Seven quantum particles joined as a network of 10 bonds: bounds from springs

Seven distinguishable particles of mass 1 move in the two-dimensional continuum at zero total momentum. They are bonded along 14, 15, 16, 17, 23, 24, 26, 35, 37, 57, and H = Σpᵢ²/2mᵢ + Σ_bonds v(r), with ħ = 1. Bound the ground-state energy E for v = −1/r and v = r⁴.

Bounds are rounded outwards (lower ones down, upper ones up), and the constants in their formulas in the safe direction; error margins can move even an exact value by one in its last digit. Percentages come from the printed numbers.

If the kinetic energy is at least Σap², with each p conjugate to its bond, then E is at least the sum of the lowest levels e(a) of ap² + v. The naive split divides each particle's 1/2m equally among its bonds. Any springs kr²/2 on the bonds give a split that wastes nothing: if their ground state has ⟨r²⟩ = D on a bond, then a = kD²/2 and p = Σₗ⟨rₗ·r⟩pₗ/⟨r²⟩ (optimized Hall–Post). In the tables D, a and e are rounded down in turn, and sums count each bond of a row. For k = 1 the normal modes' z = ω² solve (z − 2)(z − 4)(z² − 6z + 6)(z² − 8z + 14) = 0, and are 1.27, 2, 2.59, 4, 4.73, 5.41, so Σω = ΣD ≈ 10.65.
bonds | naive a | D | a
14, 16 | 1/8 + 1/4 = 3/8 | 1.10833 | 0.61419
15, 17 | 1/8 + 1/6 = 7/24 | 1.00478 | 0.50479
23 | 1/6 + 1/6 = 1/3 | 1.10045 | 0.60549
24, 26 | 1/6 + 1/4 = 5/12 | 1.13271 | 0.64151
35, 37 | 1/6 + 1/6 = 1/3 | 1.02916 | 0.52958
57 | 1/6 + 1/6 = 1/3 | 0.99999 | 0.49999

For v = −1/r, scaling gives e(a) = −1/a. The best springs obey k ∝ 1/D^(3/2), solved by iteration (0.06 s) and rounded.
bond | naive e | e at k = 1 | tuned k | D | a | e
14 (×2) | −2.667 | −1.629 | 0.64 | 1.3701 | 0.6006 | −1.666
15 (×2) | −3.429 | −1.982 | 0.95 | 1.0531 | 0.5267 | −1.899
23 | −3.000 | −1.652 | 0.68 | 1.3151 | 0.5880 | −1.701
24 (×2) | −2.400 | −1.559 | 0.59 | 1.4463 | 0.6170 | −1.621
35 (×2) | −3.000 | −1.889 | 0.9 | 1.0915 | 0.5361 | −1.866
57 | −3.000 | −2.001 | 1 | 1.0192 | 0.5193 | −1.926
Summing over bonds gives E ≥ −28.992 (naive), −17.771 (k = 1) and −17.731 (tuned k). Parabolas α + 0.9 kr²/2 that touch v lie above it, so envelope theory gives Σα + Σω ≤ −13.291 + 9.340 × √0.9, and E ≤ −4.430. A Gaussian with variances sD has ⟨H⟩ ≤ 2.3350/s − 11.401/√s, so E ≤ −13.916 at s = 0.168. Write it as exp(−ρ²/4s). Any function of this hyperradius ρ sees at most −0.77834∇² − 36.964/ρ in 12 dimensions, the operator that reproduces those terms, so E ≤ −14.507.
Thus −17.731 ≤ E ≤ −14.507. Relative to the best upper bound, the three splits fall short by 100%, 22% and 22%, and the envelope misses by 69%. Tuning the springs closes 1% of the gap left at k = 1.

For v = r⁴, scaling gives e(a) ≥ 2.34482 a^(2/3). The best springs obey k ∝ D, solved by iteration (0.05 s) and rounded.
bond | naive e | e at k = 1 | tuned k | D | a | e
14 (×2) | 1.219 | 1.69425 | 0.98 | 1.12046 | 0.61516 | 1.69603
15 (×2) | 1.031 | 1.48656 | 0.92 | 1.04212 | 0.49956 | 1.47627
23 | 1.127 | 1.67821 | 0.98 | 1.11490 | 0.60907 | 1.68482
24 (×2) | 1.308 | 1.74412 | 1 | 1.13670 | 0.64604 | 1.75232
35 (×2) | 1.127 | 1.53484 | 0.94 | 1.06146 | 0.52954 | 1.53476
57 | 1.127 | 1.47712 | 0.92 | 1.03975 | 0.49729 | 1.47180
Summing over bonds gives E ≥ 11.624 (naive), 16.07487 (k = 1) and 16.07538 (tuned k). Parabolas α + 2.74 kr²/2 that touch v lie below it, so envelope theory gives Σα + Σω ≥ −4.312 + 10.431 × √2.74, and E ≥ 12.954. A Gaussian with variances sD has ⟨H⟩ ≤ 2.6080/s + 94.758 s², so E ≤ 16.325 at s = 0.24. Functions of its hyperradius see at most −0.86934∇² + 0.56404 ρ⁴ in 12 dimensions, so E ≤ 16.249.
Thus 16.07538 ≤ E ≤ 16.249. Relative to the best upper bound, the three splits fall short by 28%, 1.1% and 1.1%, and the envelope misses by 20%. Tuning the springs closes under 1% of the gap left at k = 1.